Weighted Anderson clusters for the spin-3/2 Heisenberg J₁–J₂ chain

Each site n ∈ ℤ has a spin Sₙ of length 3/2 (ħ = 1), and

H = Σₙ [−Sₙ·Sₙ₊₁ + 0.5 Sₙ·Sₙ₊₂].

Bound the ground-state energy per site, e, by sharing each coupling among its copies in a finite cluster, equally and then optimally.

Gaps come from the printed, rounded bounds.

If the translates of K add up to H, then e is at least K's lowest level. All bounds are verified and rounded outwards. On S₁S₂S₃, equal shares give

K = −(1/2) (S₁·S₂ + S₂·S₃) + (1/2) S₁·S₃.

For total spin 5/2, with S₁ + S₂ of length 1, 2 or 3, the matrix is [[11/8, −3√35/10, 0], [−3√35/10, 3/8, −2√10/5], [0, −2√10/5, −9/8]]. The sectors of K begin at −0.125 for total spin ½ (2 multiplets), −1.875 for 3/2 (4), −2.125 for 5/2 (3), −1.875 for 7/2 (2) and −1.125 for 9/2 (1). So e ≥ −2.125.

On S₁…S₄, equal shares give

K = −(1/3) (S₁·S₂ + S₂·S₃ + S₃·S₄) + (1/4) (S₁·S₃ + S₂·S₄).

The lowest sectors of K begin at −2.271 for total spin 0 (4 multiplets), −2.2761 for 1 (9), −2.216 for 2 (11) and −2.067 for 3 (10). So e ≥ −2.277.

The lowest multiplet has ⟨S₁·S₂⟩ = 1.73, ⟨S₂·S₃⟩ = −1.32 and ⟨S₃·S₄⟩ = 1.73. To first order, moving part of a negative coupling to a copy with a lower mean raises the level. Optimizing and rounding gives

K = −0.25 S₁·S₂ − 0.5 S₂·S₃ − 0.25 S₃·S₄ + 0.25 S₁·S₃ + 0.25 S₂·S₄.

The lowest sectors of K begin at −1.875 for total spin 0, −2.009 for 1, −2.002 for 2 and −1.895 for 3. So e ≥ −2.009.

Matrix-product states of bond dimension χ give e ≤ −1.749 (χ = 2), −1.799 (χ = 4), −1.813 (χ = 8), −1.820 (χ = 16), −1.823 (χ = 32) and −1.824 (χ = 48). The table has each cluster's lower bound with equal shares, that level's total spin, and the bound with optimized shares. A gap is the distance to −1.824 as a fraction of |e| ≈ 1.824.

cluster | states | equal shares | total spin | gap | optimized | gap | time
S₁S₂S₃ | 64 | −2.125 | 5/2 | 17% | −2.125 | 17% | 0.01 s
S₁…S₄ | 256 | −2.277 | 1 | 25% | −2.009 | 10% | 0.07 s
S₁…S₅ | 1024 | −2.098 | ½ | 15% | −1.975 | 8.3% | 0.1 s
S₁…S₆ | 4096 | −2.039 | 2 | 12% | −1.934 | 6.0% | 0.6 s
S₁…S₇ | 16384 | −1.989 | 5/2 | 9.0% | −1.896 | 3.9% | 2 s

So −1.896 ≤ e ≤ −1.824. The lower bound comes from the row S₁…S₇, whose shares are listed below. Optimized, S₁…S₅ already beats the −1.989 of seven spins with equal shares. On S₁…S₆ optimizing gains 0.105. With the rest kept equal, reweighting Sₙ·Sₙ₊₁ alone recovers 99% of the unrounded gain; Sₙ·Sₙ₊₂ alone, 24% (separate gains need not add up).

On S₁…S₇, the rounded shares below, listed from left to right, prove e ≥ −1.896. At the optimum, some state of the lowest level gives all copies of a term one mean. The means are uncertified.

term | copies' means at equal shares | new shares | common mean at the optimum | trial state
Sₙ·Sₙ₊₁ | 1.63, 0.25, 1.05, 1.05, 0.25, 1.63 | −0.07, −0.18, −0.25, −0.25, −0.18, −0.07 | 0.867 | 1.031
Sₙ·Sₙ₊₂ | −1.84, −2.38, −1.68, −2.38, −1.84 | 0.08, 0.1, 0.14, 0.1, 0.08 | −2.057 | −1.588

Periodic rings have the uncertified energies per site −1.9013 for 6 sites (below [−1.896, −1.824]), −1.7768 for 7 (above) and −1.6804 for 8 (above).

With coupling J on Sₙ·Sₙ₊₂, the cluster S₁…S₄ has these rounded best shares. The upper bounds use χ ≤ 16.

J | equal-share bound | shares of Sₙ·Sₙ₊₁ | Sₙ·Sₙ₊₂ | e ≥ | e ≤
0.25 | −1.727 | −0.25, −0.5, −0.25 | 0.125, 0.125 | −1.6875 | −1.687499
0.75 | −3.154 | −0.25, −0.5, −0.25 | 0.375, 0.375 | −2.8125 | −2.334
1 | −4.049 | −0.25, −0.5, −0.25 | 0.5, 0.5 | −3.75 | −2.950
1.5 | −5.863 | −0.25, −0.5, −0.25 | 0.75, 0.75 | −5.625 | −4.283